An electron around a charged core in a spherical shell: local-energy bounds

In effective atomic units, H = −½∇² − 2/r acts in the 3D continuum region 1 < r < 2, with ψ = 0 on both walls. Bound E, the lowest level with ℓ = 0, from both sides. Levels are counted within that sector.

Bounds, including intermediate ones, are rounded outwards (lower ones down, upper ones up). Gaps and shortfalls come from the printed numbers.

Since −2/r ≥ −2, and the lowest level without it is at least 4.934, E ≥ 2.934. Removing the walls at r = 1 and 2 lowers every level, to the Coulomb level n = 1, so E ≥ −2²/(2·1²) = −2.000. A share 0.64 of the kinetic energy holds −2/r above its level n = 1, −2/0.64. The other 0.36 sees the empty cavity, whose lowest level exceeds 4.934, so E ≥ 0.36·4.934 − 2/0.64 ≥ −1.349.

Put r = 1 + x and write the radial function as f(x)/r. On 0 < x < 1,
  Hf = [−(1 + x)f″ − 4f]/(2 + 2x).
The boundary conditions are f(0) = 0 and f(1) = 0. If f > 0 inside, E lies between the extremes of the local energy e = Hf/f (Barta). For e to stay finite, f needs f″(0) = 0 and f″(1) = 0.

Degree 4 allows:
  f = x(1 − x)(1 + x − x²) = x − 2x³ + x⁴,
  f′ = 1 − 6x² + 4x³,
  f″ = −12x + 12x²,
  (2 + 2x)·Hf = 8x − 4x³ − 4x⁴,
  e = (4 + 4x + 2x²)/(1 + 2x − x³).
Expand both polynomials in x^j(1 − x)^(3 − j):
j | numerator | denominator | ratio
0 | 4 | 1 | 4.00
1 | 16 | 5 | 3.20
2 | 22 | 7 | 3.14
3 | 10 | 2 | 5.00
The denominators are positive, so f has no other zero and e is a weighted mean of the ratios. Rows 2 and 3 prove 3.14 ≤ E ≤ 5.00.

Degree 9 does better:
  f = x(1 − x)(434 + 434x − 373x² − 229x³ + 134x⁴ + 38x⁵ − 27x⁶ + 3x⁷) = 434x − 807x³ + 144x⁴ + 363x⁵ − 96x⁶ − 65x⁷ + 30x⁸ − 3x⁹,
  f′ = 434 − 2421x² + 576x³ + 1815x⁴ − 576x⁵ − 455x⁶ + 240x⁷ − 27x⁸,
  f″ = −4842x + 1728x² + 7260x³ − 2880x⁴ − 2730x⁵ + 1680x⁶ − 216x⁷,
  (2 + 2x)·Hf = 3106x + 3114x² − 5760x³ − 4956x⁴ + 4158x⁵ + 1434x⁶ − 1204x⁷ + 96x⁸ + 12x⁹,
  e = (1553 + 3110x + 230x² − 2248x³ − 169x⁴ + 548x⁵ − 54x⁶ − 6x⁷)/(434 + 868x + 61x² − 602x³ − 95x⁴ + 172x⁵ + 11x⁶ − 24x⁷ + 3x⁸).
Expand both polynomials in x^j(1 − x)^(8 − j):
j | numerator | denominator | ratio
0 | 1553 | 434 | 3.57834
1 | 15534 | 4340 | 3.57926
2 | 65484 | 18289 | 3.58051
3 | 151410 | 42296 | 3.57977
4 | 209601 | 58570 | 3.57864
5 | 177810 | 49676 | 3.57939
6 | 90340 | 25232 | 3.58037
7 | 25188 | 7038 | 3.57886
8 | 2964 | 828 | 3.57971
Rows 0 and 2, rounded outwards, prove 3.57834 ≤ E ≤ 3.58052. Subdivision sharpens that to 3.57834 ≤ E ≤ 3.57972, with e least at x = 0.

The next level in the sector is Δ ≈ 14.8 higher. Polynomials fitted to flatten e about a numerical solution's energy, checked exactly, give:
degree | lower | upper | gap/Δ | seconds
6 | 3.541 | 3.619 | 0.0053 | 0.007
8 | 3.5790 | 3.5801 | 7.4e-5 | 0.01
10 | 3.579512 | 3.579523 | 7.4e-7 | 0.02

At E ≈ 3.580 the eigenfunction's series begins x − 1.86x³ + 0.333x⁴ + 0.838x⁵, and f/434 begins x − 1.86x³ + 0.332x⁴ + 0.836x⁵. The printed f of degree 9 has ⟨r⟩ ≈ 1.496, against 1.496 for the eigenfunction (both uncertified). Its bounds are 9.3e-5 Δ apart, while its mean energy agrees with E to 1e-8 Δ. The comparison bounds fall short of the best upper bound by 0.044 Δ (potential's minimum), 0.38 Δ (free atom) and 0.33 Δ (shared kinetic energy).

Local-energy bounds on the same level as the outer wall moves:
outer wall's r | lower | upper
1.7 | 8.575 | 8.576
1.9 | 4.693 | 4.694
2 | 3.579 | 3.580
2.3 | 1.678 | 1.679